A lower bound from overlapping impurity models for a 12-site piece of the triangular lattice in the Hubbard model

The sites, with one orbital each, lie on a triangular grid:

 1   2
   3   4   5   6   7
         8   9  10
      11  12

The 20 nearest-neighbour bonds are 1–2–…–7, 8–9–10, 11–12, 1–3, 2–4, 4–8, 5–8, 5–9, 6–9, 6–10, 7–10, 8–11, 8–12 and 9–12. The Hamiltonian is H = −t Σ hᵢⱼ + U Σ nᵢ↑nᵢ↓, where hᵢⱼ = Σσ (c†ᵢσ cⱼσ + h.c.) hops along a bond. Here t = 1 and U = 4, so energies are in units of t.

We bound E₀, the lowest energy of this finite lattice model with eight electrons, by writing H as small impurity models plus free electrons.

Bounds are rounded outwards (lower ones down, upper ones up). Gaps and their percentages come from the printed numbers.

The one-electron levels are −3.762, −2.583, −2, −0.855, −0.068, 0.509, 1 (three times), 1.710, 1.851 and 2.198, so eight free electrons close a shell below a gap of 0.787. The best determinant found, which breaks spin symmetry with |n↑ − n↓| up to 0.57, gives −13.153 and a Lanczos vector of spin 0 over 245,025 determinants gives E₀ ≤ −14.606. The difference, 1.453, serves as the correlation energy.

Let P be the spin-summed density matrix of free electrons at a temperature τ. For τ = 0.3, the best of seven tried for single sites, the chemical potential is −0.50 and the occupations, each rounded from its full value, are over 1.99 (×2), 1.99, 1.53, 0.38, 0.07, 0.01 (×3) and under 0.01 (×3). In P, site i is tied to just one other orbital, its bath fᵢ ∝ Σ Pᵢⱼcⱼ over j ≠ i. Since 4n↑n↓ = 2(n − 1)² + 2(n − 1), we take from H, for each site, the two-orbital piece 2(nᵢ − 1)² − vΣσ(c†ᵢσfᵢσ + h.c.) + a(nᵢ − 1) + b(Σσ f†ᵢσfᵢσ − 1), with fᵢ normalized. What remains has no interaction, and the lowest energies of all the parts add up to a lower bound, although the fᵢ overlap. A piece's lowest energy is taken over all electron numbers. Below, fᵢ is row i of 100P, rounded and without its smallest entries, for the first of the equivalent sites; v, a and b are tuned; and the slack is the piece's mean in the symmetry-averaged trial state less its bound.

sites | fᵢ ∝ | v | a | b | energy ≥ | slack
1 | 54c₂ + 54c₃ − 19c₅ + 10c₄ − 10c₈ + 9c₁₀ + 7c₇ + 6c₁₂ + 4c₁₁ | 0.26 | 1.92 | 0.12 | −0.3022 | 0.096
2, 3 | 62c₃ + 54c₁ + 39c₄ − 7c₉ + 4c₇ − 4c₁₂ | 0.7 | 2.05 | 0.2 | −1.0308 | 0.052
4 | 50c₅ + 39c₂ + 39c₃ + 35c₈ − 17c₁₀ − 12c₇ − 12c₁₂ + 10c₁ − 7c₁₁ + 3c₉ | 0.37 | 1.73 | 0.18 | −0.3939 | 0.140
5 | 50c₄ + 40c₈ + 37c₉ + 32c₆ − 19c₁ − 17c₁₁ − 10c₁₂ − 7c₇ | 0.41 | 1.86 | 0.21 | −0.4843 | 0.146
6 | 56c₁₀ + 48c₇ + 41c₉ + 32c₅ − 18c₁₁ − 10c₁₂ − 3c₈ | 0.85 | 1.58 | −0.28 | −1.2907 | 0.085
7 | 56c₁₀ + 48c₆ − 17c₈ − 12c₄ + 12c₉ + 7c₁ − 7c₅ − 6c₁₂ + 4c₂ + 4c₃ | 0.4 | 1.85 | 0.21 | −0.4687 | 0.071
8 | 49c₁₂ + 44c₁₁ + 40c₅ + 35c₄ + 34c₉ − 17c₇ − 12c₁₀ − 10c₁ − 3c₆ | 0.99 | 1.64 | −0.2 | −1.5272 | 0.102
9 | 41c₆ + 37c₅ + 34c₈ + 33c₁₀ + 32c₁₂ + 12c₇ + 11c₁₁ − 7c₂ − 7c₃ + 3c₄ | 0.48 | 1.32 | −0.52 | −0.6626 | 0.159
10 | 56c₆ + 56c₇ + 33c₉ − 17c₄ − 12c₈ + 9c₁ − 5c₁₁ + 3c₁₂ | 0.54 | 1.9 | 0.3 | −0.6776 | 0.066
11 | 63c₁₂ + 44c₈ − 18c₆ − 17c₅ + 11c₉ − 7c₄ − 5c₁₀ + 4c₁ | 0.46 | 1.95 | 0.25 | −0.5839 | 0.093
12 | 63c₁₁ + 49c₈ + 32c₉ − 12c₄ − 10c₅ − 10c₆ + 6c₁ − 6c₇ − 4c₂ − 4c₃ + 3c₁₀ | 0.53 | 1.82 | 0.3 | −0.6419 | 0.096

The 12 pieces add up to at least −9.0946. H's one-body matrix less theirs has eigenvalues e = −3.639, −2.931, −2.217, −2.091, −2.086, −2.083, −2.058, −1.785, −1.710, −1.048, −0.810 and −0.182, and the remainder is Σ e(n − 1) over those orbitals, plus (U/2)(8 − 12) = −8. With 8 electrons Σ e(n − 1) is at least 0.883, so E₀ ≥ −8 + 0.883 − 9.0946 = −16.2116. The 12 pieces' slacks add up to 1.158, which is 72% of the 1.6056 between this and the upper bound. The pieces take so much hopping that the gap at the Fermi level shrinks from 0.787 to almost nothing in the remainder.

With P unrounded, τ sets how far the baths reach. A piece can also be a bond with its baths (orthogonalized to it and each other), any one-body terms and tuned shares of U. Each bound is found and verified in about 0.4 s for sites and 3.2 s for bonds, and gaps are shares of the correlation energy.

τ | neighbours' share of Σ Pᵢⱼ², i ≠ j | E₀ ≥ from 12 sites | gap | E₀ ≥ from 20 bonds | gap
0.1 | 87% | −16.314 | 118% | −15.285 | 47%
0.2 | 90% | −16.228 | 112% | −15.296 | 47%
0.3 | 93% | −16.165 | 107% | −15.341 | 51%
0.5 | 96% | −16.170 | 108% | −15.353 | 51%
0.7 | 97% | −16.262 | 114% | −15.332 | 50%
1 | 99% | −16.433 | 126% | −15.302 | 48%
2 | 99.5% | −16.712 | 145% | −15.346 | 51%

Without baths, the bounds and gaps are −18.401 (261%) for sites, −17.376 (191%) for bonds and −16.840 (154%) for triples. At best, −15.285 ≤ E₀ ≤ −14.606. At other U, the best of those temperatures give:

U | best determinant | E₀ ≤ | τ | E₀ ≥ from sites | gap | τ | E₀ ≥ from bonds | gap
0.5 | −17.7191 | −17.7488 | 0.1 | −17.8032 | 183% | 0.1 | −17.7667 | 60%
1 | −17.039 | −17.156 | 0.1 | −17.359 | 174% | 0.1 | −17.218 | 53%
2 | −15.684 | −16.131 | 0.2 | −16.796 | 149% | 0.1 | −16.352 | 49%
8 | −9.958 | −12.858 | 0.7 | −15.450 | 89% | 1 | −14.054 | 41%